Lattice gas on the oblique lattice, with V₁, V₂, V₃, V₄ and V₅

The infinite oblique lattice consists of the integer points (x, y), with metric R² = 3x² + 2xy + 4y². Each site has an occupation n = 0 or 1, and H = Σ V nᵢnⱼ, counting each pair once, with couplings labelled by symmetry class.

class | R² | example | pairs per site
1 | 3 | (0,0) to (1,0) | 1
2 | 4 | (0,0) to (0,1) | 1
3 | 5 | (1,0) to (0,1) | 1
4 | 9 | (0,0) to (1,1) | 1
5 | 12 | (2,0) to (0,1), no site at its midpoint | 1

Bound the least energy per site E₀ at each density θ from 0 to 1/2, for (V₁, V₂, V₃, V₄, V₅) = (12, 5, 9, −2, −6), (20, 3, 17, 12, 17), (5, 3, 1, 3, 1) and (8, 5, 5, −3, 1).

With spatial averages θ = ⟨n⟩ and P = ⟨nᵢnⱼ⟩, the energy per site is E = V₁P₁ + V₂P₂ + V₃P₃ + V₄P₄ + V₅P₅. An inequality that holds in every state of a small cluster can be averaged over all the cluster's symmetry images. That makes it a linear constraint on these moments in any configuration, periodic or not. Below, a, b, c, … are the values on a cluster's sites, in order, and brackets give the classes of their pairs. Coexisting domains of two structures attain the chord between their points (θ, E). Kanamori's method proves a chord to be E₀ by writing E minus the chord as a sum of nonnegative terms.

For (12, 5, 9, −2, −6), E = 12P₁ + 5P₂ + 9P₃ − 2P₄ − 6P₅. A search of periodic cells suggests these structures, with moments (θ, P₁, P₂, P₃, P₄, P₅):
I: the empty lattice; (0, 0, 0, 0, 0, 0); E = 0
II: particles only where x − y ≡ 0 mod 3 (3-site cell); (1/3, 0, 0, 0, 1/3, 1/3); E = −8/3
III: particles only where x ≡ 0 mod 2 (2-site cell); (1/2, 0, 1/2, 0, 0, 1/2); E = −1/2

On the pair a (2,0), b (0,1) [in class 5], L₁ = ⟨a(1−b)⟩ = θ − P₅ ≥ 0.
On the triangle a (0,0), b (1,0), c (1,1) [ab in class 1; bc in 2; ac in 4], the integer N = a+b−c has ⟨N⟩ = θ and ⟨N²⟩ = 3θ + 2P₁ − 2P₂ − 2P₄, so N(N−1) ≥ 0 gives L₂ = θ + P₁ − P₂ − P₄ ≥ 0.
Chord I–II is exact, as E + 8θ = 6L₁ + 2L₂ + 10P₁ + 7P₂ + 9P₃ ≥ 0.
On (0,0), (1,0), (0,1) [ab in 1; ac in 2; bc in 3], (a+b+c−1)(a+b+c−2) ≥ 0 gives L₃ = 1 − 3θ + P₁ + P₂ + P₃ ≥ 0.
Chord II–III is exact, as E − (13θ − 7) = 6L₁ + 2L₂ + 7L₃ + 3P₁ + 2P₃ ≥ 0.

So at chemical potential μ the ground state has θ = 1/3 for −8 < μ < 13. A linear program at fixed θ also bounds E₀, starting from the range that the one-site moment leaves each term alone (Fréchet's inequalities). The table gives its bound at the θ of II and III as larger clusters are admitted, and the worst gap there, relative to the 5 by which III beats a random arrangement with the same θ, which has E = 9/2.

θ | 1/3 | 1/2 | gap
each term alone (Fréchet) | −8/3 | −4 | 70%
plus L on ≤ 3 sites | −8/3 | −1/2 | 0

For (20, 3, 17, 12, 17), E = 20P₁ + 3P₂ + 17P₃ + 12P₄ + 17P₅. The candidates are:
I: θ = 0, E = 0
IV: particles only where 2x + y ≡ 0 mod 4 (4-site cell); (1/4, 0, 0, 0, 0, 0); E = 0
V: particles only where x ≡ 0 mod 3 (3-site cell); (1/3, 0, 1/3, 0, 0, 0); E = 1
VI: particles only where 2x + y ≡ 0, 1 mod 5 (5-site cell); (2/5, 0, 1/5, 1/5, 0, 0); E = 4
III: θ = 1/2, E = 10

Chord I–IV is exact, as E = 20P₁ + 3P₂ + 17P₃ + 12P₄ + 17P₅ ≥ 0.
On the parallelogram a (0,0), b (1,0), c (−1,1), d (0,1) [ab, cd in 1; ad in 2; ac, bd in 3; bc in 5], N = a+b+c+d has ⟨N⟩ = 4θ and ⟨N²⟩ = 4θ + 4P₁ + 2P₂ + 4P₃ + 2P₅, so (N−1)(N−2) ≥ 0 gives L₄ = 1 − 4θ + 2P₁ + P₂ + 2P₃ + P₅ ≥ 0.
Chord IV–V is exact, as E − (12θ − 3) = 3L₄ + 14P₁ + 11P₃ + 12P₄ + 14P₅ ≥ 0.
On (1,0), (2,0), (0,1) [ab in 1; ac in 3; bc in 5], (a+b+c−1)(a+b+c−2) ≥ 0 gives L₅ = 1 − 3θ + P₁ + P₃ + P₅ ≥ 0.
Chord V–VI is exact, as E − (45θ − 14) = 3L₄ + 11L₅ + 3P₁ + 12P₄ + 3P₅ ≥ 0.
On the sites of L₂, (a+b+c−1)(a+b+c−2) ≥ 0 gives L₆ = 1 − 3θ + P₁ + P₂ + P₄ ≥ 0.
Chord VI–III is exact, as E − (60θ − 20) = 17L₅ + 3L₆ + 9P₄ ≥ 0.
So θ = 1/4 for 0 < μ < 12, θ = 1/3 for 12 < μ < 45 and θ = 2/5 for 45 < μ < 60. At θ = 1/2 the linear program's bound, with Fréchet's inequalities always kept, drops from 10 to 23/4 without L₅ and 17/2 without L₆. No other single L matters there.

For (5, 3, 1, 3, 1), E = 5P₁ + 3P₂ + P₃ + 3P₄ + P₅. The candidates are:
I: θ = 0, E = 0
IV: θ = 1/4, E = 0
VII: particles only where x + y ≡ 0 mod 3 (3-site cell); (1/3, 0, 0, 1/3, 0, 0); E = 1/3
VI: θ = 2/5, E = 4/5
VIII: particles only where x + y ≡ 0 mod 2 (2-site cell); (1/2, 0, 0, 1/2, 1/2, 0); E = 2

Chord I–IV is exact, as E = 5P₁ + 3P₂ + P₃ + 3P₄ + P₅ ≥ 0.
On the parallelogram a (0,0), b (1,0), c (0,1), d (1,1) [ab, cd in 1; ac, bd in 2; bc in 3; ad in 4], N = a+b+c+d has ⟨N⟩ = 4θ and ⟨N²⟩ = 4θ + 4P₁ + 4P₂ + 2P₃ + 2P₄, so (N−1)(N−2) ≥ 0 gives L₇ = 1 − 4θ + 2P₁ + 2P₂ + P₃ + P₄ ≥ 0.
Chord IV–VII is exact, as E − (4θ − 1) = L₇ + 3P₁ + P₂ + 2P₄ + P₅ ≥ 0.
Chord VII–VI is exact, as E − (7θ − 2) = L₆ + L₇ + 2P₁ + P₄ + P₅ ≥ 0.
Chord VI–VIII is exact, as E − (12θ − 4) = L₅ + 3L₆ + P₁ ≥ 0.
So θ = 1/4 for 0 < μ < 4, θ = 1/3 for 4 < μ < 7 and θ = 2/5 for 7 < μ < 12. At θ = 2/5 the linear program's bound drops from 4/5 to 7/10 without L₆. No other single L matters there.

For (8, 5, 5, −3, 1), E = 8P₁ + 5P₂ + 5P₃ − 3P₄ + P₅. The candidates are:
I: θ = 0, E = 0
IX: particles only where x − y ≡ 0 mod 4 (4-site cell); (1/4, 0, 0, 0, 1/4, 0); E = −3/4
II: θ = 1/3, E = −2/3
VIII: θ = 1/2, E = 1

Chord I–IX is exact, as E + 3θ = 3L₂ + 5P₁ + 8P₂ + 5P₃ + P₅ ≥ 0.
Chord IX–II is exact, as E − (θ − 1) = 3L₂ + L₄ + 3P₁ + 7P₂ + 3P₃ ≥ 0.
Chord II–VIII is exact, as E − (10θ − 4) = 3L₂ + 3L₃ + L₄ + 4P₂ ≥ 0.
So θ = 1/4 for −3 < μ < 1 and θ = 1/3 for 1 < μ < 10. At θ = 1/2 the linear program's bound drops from 1 to 4/5 without L₃. No other single L matters there.

The searches whose results were kept took under 0.01 s, with candidate clusters and inequalities already listed.